A trapped electron with 44 nuclei, in a field

An electron spin 1/2 has H = 3000 Sᶻ + Σ A S·I (model values, MHz) with 8 × ¹⁹F (I = 1/2, A = 40), 12 × ³⁵Cl (I = 3/2, A = 30) and 24 × ³⁹K (I = 3/2, A = 24). Bound the lowest energy E at M = Sᶻ + Σ Iᶻ = −81/2, −1/2 and 35/2.

Bounds are rounded outwards (lower ones down, upper ones up), and the pieces' minima and the coefficients in Hψ/ψ are rounded down. Gains and percentages come from the printed bounds.

A star of bonds has no sign problem, so by Perron–Frobenius each group's total spin K is maximal in the lowest state, K = (4, 18, 36). Give each a piece A S·K + βSᶻ − μm, with m = Sᶻ + Kᶻ. These sum to H − μM if Σβ = 3000 + 2μ, and then E ≥ μM + the sum of their minima. Their lower Breit–Rabi levels are −A/4 − μm − ½√(A²(K+½)² + 2Aβm + β²), or AK/2 ± β/2 − μm in the stretched states m = ±(K+½). With μ = 0, β = (902, 1105, 993) gives E ≥ −534.063 − 827.455 − 934.103 = −2295.621 at every M.

Barta's bound is E ≥ min Hψ/ψ for any ψ > 0, with the off-diagonal elements made negative. View a group as 2K qubits with n up, and take ψ = Π zⁿ. To the diagonal energy, flip-flops add −Σ|A|z(2K − n)/2 with the electron up, and −Σ|A|n/(2z) with it down.

M = −81/2. The basis state Sᶻ = −1/2, Kᶻ = (4, −8, −36) gives E ≤ −(3000 + 40×4 − 30×8 − 24×36)/2 = −1028. With μ = −19 the minima are:
  A = 40, β = 317, at m = −1/2: −10 − 9.5 − ½√(180² − 12680 + 317²) ≥ −192.856
  A = 30, β = 1072, at m = −23/2: −7.5 − 218.5 − ½√(555² − 739680 + 1072²) ≥ −649.536
  A = 24, β = 1573, at m = −59/2: −6 − 560.5 − ½√(876² − 2227368 + 1573²) ≥ −1070.072
So E ≥ −192.856 − 649.536 − 1070.072 + 769.5 = −1142.964. With z = (3.75, 1.58, 0.961), Hψ/ψ is at least:
  electron up, Σn = 17: −1565.504 + 95n₁ + 38.7n₂ + 23.532n₃, least at (0, 0, 17): −1165.46
  electron down, Σn = 18: −718 − 25.334n₁ − 24.494n₂ − 24.487n₃, least at (8, 10, 0): −1165.612
So E ≥ −1165.612 by Barta. Diagonalizing 261 states certifies [−1132.948, −1132.947], with ⟨Kᶻ⟩ ≈ (−0.36, −10.63, −29.08).

M = −1/2. The basis state Sᶻ = −1/2, Kᶻ = (4, 18, −22) gives E ≤ −(3000 + 40×4 + 30×18 − 24×22)/2 = −1586. With μ = −12 the minima are:
  A = 40, β = 187, at m = 3/2: −10 + 18 − ½√(180² + 22440 + 187²) ≥ −141.841
  A = 30, β = 944, at m = 7/2: −7.5 + 42 − ½√(555² + 198240 + 944²) ≥ −556.559
  A = 24, β = 1845, at m = −17/2: −6 − 102 − ½√(876² − 752760 + 1845²) ≥ −1032.479
So E ≥ −141.841 − 556.559 − 1032.479 + 6 = −1724.879. With z = (3.69, 3.69, 3.57), Hψ/ψ is at least:
  electron up, Σn = 57: −4949.48 + 93.8n₁ + 70.35n₂ + 54.84n₃, least at (0, 0, 57): −1823.6
  electron down, Σn = 58: −718 − 25.421n₁ − 19.066n₂ − 15.362n₃, least at (8, 36, 14): −1822.812
So E ≥ −1823.6 by Barta. Diagonalizing 666 states certifies [−1710.409, −1710.408], with ⟨Kᶻ⟩ ≈ (2.31, 4.50, −6.86).

M = 35/2. The basis state Sᶻ = −1/2, Kᶻ = (4, 18, −4) gives E ≤ −(3000 + 40×4 + 30×18 − 24×4)/2 = −1802. With μ = −10.5 the minima are:
  A = 40, β = 166, at m = 7/2: −10 + 36.75 − ½√(180² + 46480 + 166²) ≥ −136.373
  A = 30, β = 862, at m = 17/2: −7.5 + 89.25 − ½√(555² + 439620 + 862²) ≥ −528.719
  A = 24, β = 1951, at m = 9/2: −6 + 47.25 − ½√(876² + 421416 + 1951²) ≥ −1076.247
So E ≥ −136.373 − 528.719 − 1076.247 − 183.75 = −1925.089. With z = (4.5, 5.8, 7.5), Hψ/ψ is at least:
  electron up, Σn = 75: −9614 + 110n₁ + 102n₂ + 102n₃, least at (0, 36, 39): −1964
  electron down, Σn = 76: −718 − 24.445n₁ − 17.587n₂ − 13.6n₃, least at (8, 36, 32): −1981.892
So E ≥ −1981.892 by Barta. Diagonalizing 650 states certifies [−1909.899, −1909.898], with ⟨Kᶻ⟩ ≈ (2.95, 9.55, 5.46).

Each bound's distance from the upper end of E's enclosure, relative to that end's gain below the basis state. The last two bounds optimize a log ψ that is quadratic in the n's:
M | gain | pieces | Barta | quadratic, lower | quadratic, upper
−81/2 | 104.947 | 9.5% | 31% | −1133.21 (0.25%) | −1132.947 (<0.01%)
−1/2 | 124.408 | 12% | 91% | −1711.46 (0.85%) | −1710.407 (<0.01%)
35/2 | 107.898 | 14% | 67% | −1911.81 (1.8%) | −1909.896 (<0.01%)